A stack of four layers of electrons and holes

Fermions with the Coulomb interaction fill parallel planes, each with density 1/(πr_s²) and a neutralizing background in that plane, with no tunnelling. In Hartree units, we bound the ground-state energy per particle, ε, for d = 20, 40 and 100.

Layer | Height z | Charge | r_s | Flavours | Principal masses
1 | 0 | −1 | 60 | 4 | 2
2 | d | 1 | 30 | 2 | 5, 25
3 | 2d | 1 | 30 | 2 | 1, 4
4 | 3d | −1 | 50 | 4 | 1

Bounds on ε are rounded outwards (lower ones down, upper ones up). Gaps and the trial's gain come from the printed numbers.

A layer with ν flavours has kinetic energy at least t = 1/(ν m r_s²), and its Fermi sea has the exchange energy −8/(3π√ν r_s), with m the masses' geometric mean and exchange reduced by the ellipse. From above, each layer is independently a sea, a polarized sea or a crystal (a polarized determinant of Gaussians on a triangular lattice). Let x be its share of the particles.

Layer | Share x | t | Exchange | Best state | Kinetic | Potential
1 | 25/261 | 0.0000347 | −0.00707 | crystal | 0.000728 | −0.01777
2 | 100/261 | 0.0000497 | −0.0192 | crystal | 0.000961 | −0.03592
3 | 100/261 | 0.000278 | −0.0194 | crystal | 0.00228 | −0.03470
4 | 36/261 | 0.000100 | −0.00849 | crystal | 0.00131 | −0.02082
So Σxt = 0.00014 and ε ≤ −0.0301.

From below (Onsager, Lieb–Narnhofer), smear each charge of layer i, and its background, over a ball of radius Rᵢ, and let zᵢⱼ be the layers' distances. By Newton's theorem that can only lower repulsion, and leaves attraction alone if Rᵢ + Rⱼ ≤ zᵢⱼ. The smeared energy is positive, once the self-energies 3x/(5R) are added. A sheet's potential is −2πn|z|, so unsmearing the backgrounds costs xᵢ⟨|zᵢⱼ + h − h′| − zᵢⱼ⟩/r_s,j² for each ordered pair of layers, h and h′ being heights in their balls. Within a layer that's 18xR/(35r_s²). For hollow shells 3/5 and 18/35 become 1/2 and 2/3.

d = 20 | 1 | 2 | 3 | 4
R | 7 | 13 | 12.2 | 7.8
R/r_s | 0.12 | 0.43 | 0.41 | 0.16
self-energy | 0.00821 | 0.01768 | 0.01884 | 0.01061
own background | 0.00010 | 0.00285 | 0.00267 | 0.00022
Opposite charges about touch for 1–2 (7 + 13 ≤ 20) and 3–4 (12.2 + 7.8 ≤ 20). The overlap 2–3 costs less than 0.00001. So ε ≥ 0.00014 − 0.05534 − 0.00584 − 0.00001, which certifies −0.0611.

d = 40 | 1 | 2 | 3 | 4
R | 16.5 | 23.5 | 22.4 | 17.6
R/r_s | 0.28 | 0.78 | 0.75 | 0.35
self-energy | 0.00348 | 0.00978 | 0.01026 | 0.00470
own background | 0.00023 | 0.00515 | 0.00490 | 0.00050
Opposite charges about touch for 1–2 (16.5 + 23.5 ≤ 40) and 3–4 (22.4 + 17.6 ≤ 40). The overlap 2–3 costs less than 0.00001. So ε ≥ 0.00014 − 0.02822 − 0.01078 − 0.00001, which certifies −0.0389.

d = 100 | 1 | 2 | 3 | 4
R | 65 | 32 | 32 | 54
R/r_s | 1.1 | 1.1 | 1.1 | 1.1
self-energy | 0.00088 | 0.00718 | 0.00718 | 0.00153
own background | 0.00089 | 0.00701 | 0.00701 | 0.00153
No two layers' balls overlap. So ε ≥ 0.00014 − 0.01677 − 0.01644, which certifies −0.0331.

ε ≥ | d = 20 | d = 40 | d = 100
equal shells | −0.0561 (R = 10) | −0.0374 (R = 20) | −0.0352 (R = 28)
unequal shells | −0.0536 | −0.0372 | −0.0344
unequal balls | −0.0611 | −0.0389 | −0.0331
best gap/0.0302, the trial's gain over Σxt | 78% | 24% | 9.9%